Frustrating spins 3/2 on a ring of 7

All 7 sites have spin s = 3/2. H = Σ J Sᵢ·Sⱼ over 7 bonds:
J = 1 on 1–2, 1–7, 2–3, 3–4, 5–6, 6–7
J = x on 4–5
As x rises from 0, bound the first point x* at which the ground state's total spin changes.

Bounds are rounded outwards (lower ones down, upper ones up), and the intercepts and slopes of the states' lines are rounded up. Percentages come from the printed bounds.

Write H = A + xB. For x ≤ 0, Lieb–Mattis applies to the sublattices {1,3,6} and {2,4,5,7}, of spins 3×3/2 = 9/2 and 4×3/2 = 6, so S = 3/2. Let E be the lowest energy with S = 3/2, and F that of the other 10 sectors. Certified diagonalization (0.1 s) gives, at x = 0:
S | multiplets | energy ≥ | slope ⟨B⟩ ≤
1/2 | 210 | −16.819 | −1.385
3/2 | 364 | −17.398 | 1.545
5/2 | 426 | −16.097 | 1.707
7/2 | 400 | −14.284 | 1.849
9/2 | 315 | −11.960 | 1.959
The 6 sectors left out have energy ≥ −9.111.

Split B into solvable pieces:
  S₄·S₅ ≥ −(3/2)×(3/2 + 1) = −3.75
So B ≥ −3.75. By Weyl, F ≥ −16.819 − 3.75x while E's state at x = 0 gives E ≤ −17.397 + 1.545x, so x* ≥ 0.578/5.295 ≥ 0.109.

E and F are concave, so they lie above their chords and below their states' lines ⟨A⟩ + x⟨B⟩. The spin holds while one of E's lines is under F's chords, and has changed once one of F's lines is under E's chords. A coarse scan first finds the spin changed at x = 0.5, so start there.
x = 0.5: E ≥ −16.891 with line −16.973 + 0.165x, and F ≥ −17.635 (S = 1/2) with line −16.699 − 1.87x.
  −17.397 + 1.545x minus F's chord is −0.578 at 0 and 1.0105 at 0.5, so x* ≥ 0.5×0.578/1.5885 ≥ 0.181.
  S = 1/2's line from x = 0, −16.818 − 1.385x, minus E's chord is 0.58 at 0 and −0.6195 at 0.5, so x* ≤ 0.5×0.58/1.1995 ≤ 0.242.
x = 0.2: E ≥ −17.119 with line −17.36 + 1.209x, and F ≥ −17.117 (S = 1/2) with line −16.799 − 1.585x.
  [0, 0.2] is safe: at worst, at 0.2, −17.118 < −17.117.
  −17.36 + 1.209x minus F's chord is −0.0012 at 0.2 and 0.8795 at 0.5, so x* ≥ 0.2 + 0.3×0.0012/0.8807 ≥ 0.2004.
  −16.799 − 1.585x minus E's chord is 0.003 at 0.2 and −0.7005 at 0.5, so x* ≤ 0.2 + 0.3×0.003/0.7035 ≤ 0.2013.
x = 0.2017: E ≥ −17.1168 with line −17.3598 + 1.205x, and F ≥ −17.119 (S = 1/2) with line −16.7988 − 1.5868x.
  −17.3598 + 1.205x minus F's chord is −0.0018 at 0.2 and 0.0022485 at 0.2017, so x* ≥ 0.2 + 0.0017×0.0018/0.0040485 ≥ 0.2007.
  −16.7988 − 1.5868x minus E's chord is 0.00284 at 0.2 and −0.00205756 at 0.2017, so x* ≤ 0.2 + 0.0017×0.00284/0.00489756 ≤ 0.2010.

So 0.2007 ≤ x* ≤ 0.2010. The width is 0.15% of the lower end, and Weyl's bound reached 54% of that end. To first order in x, S = 1/2 would cross at (−16.819 + 17.398)/(1.545 + 1.385) ≈ 0.198. Classical spins start to cant near 0.167. Further diagonalization finds a ground state with S = 1/2 at x = 0.202, 0.5, 1, 1.5, 2, 3 and 5; S = 3/2 at x = 10.